Ground state of a quantum graph with four independent loops and three Dirichlet ends

The wires are AB, AD, AH, BC, BG, CE, CF, DG, EF, EH, FH, DO, GO, HO of length 1. On each, the Hamiltonian is −d²/dx². At an end marked O, ψ = 0. At the vertices A to H, ψ is continuous and its outgoing slopes add up to zero. Bound the lowest level λ₁.

Bounds are rounded outwards (lower ones down, upper ones up), and the tabulated energies are rounded up. Gaps come from the printed bounds.

The total length is 14, and every point has two routes to O that share no wire, so rearrangement onto an interval gives λ₁ ≥ π²/196 ≥ 0.0503.

The torsion function w solves −w″ = 1. Its vertex values, named after the vertices, obey Σ(own − neighbour's)/ℓ = Σℓ/2, summed over a vertex's wires, of lengths ℓ:

6A − 2B − 2D − 2H = 3
−2A + 6B − 2C − 2G = 3
−2B + 6C − 2E − 2F = 3
−2A + 6D − 2G = 3
−2C + 6E − 2F − 2H = 3
−2C − 2E + 6F − 2H = 3
−2B − 2D + 6G = 3
−A − E − F + 4H = 2

So (A, B, C, D, E, F, G, H) = (596, 648, 783, 387, 768, 768, 400, 588)/110.

wire | ℓ | w, with x from the first end | maximum | ∫w | ∫w²
AB | 1 | 298/55 + 107x/110 − x²/2 | 5.891 at x = 107/110 | 5.738 | 32.94
AD | 1 | 298/55 − 7x/5 − x²/2 | 5.418 at A | 4.552 | 21.02
AH | 1 | 298/55 + 47x/110 − x²/2 | 5.509 at x = 47/110 | 5.465 | 29.87
BC | 1 | 324/55 + 19x/11 − x²/2 | 7.118 at C | 6.588 | 43.53
BG | 1 | 324/55 − 193x/110 − x²/2 | 5.891 at B | 4.847 | 23.92
CE | 1 | 783/110 + 4x/11 − x²/2 | 7.184 at x = 4/11 | 107/15 | 50.89
CF | 1 | 783/110 + 4x/11 − x²/2 | 7.184 at x = 4/11 | 107/15 | 50.89
DG | 1 | 387/110 + 34x/55 − x²/2 | 3.709 at x = 34/55 | 3.661 | 13.40
EF | 1 | 384/55 + x/2 − x²/2 | 7.107 at x = 1/2 | 7.065 | 49.92
EH | 1 | 384/55 − 25x/22 − x²/2 | 6.982 at E | 6.247 | 39.25
FH | 1 | 384/55 − 25x/22 − x²/2 | 6.982 at F | 6.247 | 39.25
DO | 1 | 387/110 − 166x/55 − x²/2 | 3.518 at D | 1.842 | 4.43
GO | 1 | 40/11 − 69x/22 − x²/2 | 40/11 at G | 1.902 | 4.72
HO | 1 | 294/55 − 533x/110 − x²/2 | 5.345 at H | 2.756 | 9.98

For a positive function, the least value of −w″/w is a lower bound (Barta), so λ₁ ≥ 1/max w ≥ 0.1391. As a trial state, w gives λ₁ ≤ ∫w/∫w² ≈ 71.18/414.0, at most 0.1720.

A bound on λ₂ comes from the trace of the Green function. Between vertices it is the inverse R of the conductance matrix, and 220R has the lower triangle

A: 162
B: 106 178
C: 96 128 228
D: 74 62 52 118
E: 91 103 168 47 228
F: 91 103 168 47 173 228
G: 60 80 60 60 50 50 120
H: 86 78 108 42 123 123 40 138

Setting ψ = 0 at all vertices lowers no level, and reduces Σ1/λₙ by T = Σℓ(Rᵤᵤ + Rᵤᵥ + Rᵥᵥ)/3 = (446 + 354 + 386 + 534 + 378 + 624 + 624 + 298 + 629 + 489 + 489 + 118 + 120 + 138)/660 = 5627/660. It leaves the lowest levels π² and π². So 1/λ₁ ≤ T + 1/π², or λ₁ ≥ 0.1159, and 1/λ₂ ≤ T + 2/π² − 1/0.1720, or λ₂ ≥ 0.343.

With more digits, the energy of w is 71.1758/413.995 ≈ 0.17192, and its variance is 14/413.995 − 0.17192² ≈ 0.00426. Temple's bound is 0.17192 − 0.00426/(0.343 − 0.17192), so λ₁ ≥ 0.1470, above Barta's 0.1391. Each further step solves −v″ = w and replaces w by v. The table gives its energy and variance, and Temple's bound both with λ₂ ≥ 0.343 and with λ₂ ≥ 0.834, which an exact count of levels proves.

step | upper | variance | lower, with 0.343 | with 0.834 | smaller gap/upper | time so far
1 | 0.17193 | 0.00426 | 0.1470 | 0.1654 | 3.8% | <1 ms
2 | 0.1695636 | 5.77×10⁻⁵ | 0.169230 | 0.169476 | 0.052% | 2 ms
3 | 0.16948514 | 2.2×10⁻⁶ | 0.1694724 | 0.1694818 | 0.0020% | 4 ms
4 | 0.169481983 | 9.0×10⁻⁸ | 0.16948146 | 0.16948184 | 8.4×10⁻⁵% | 6 ms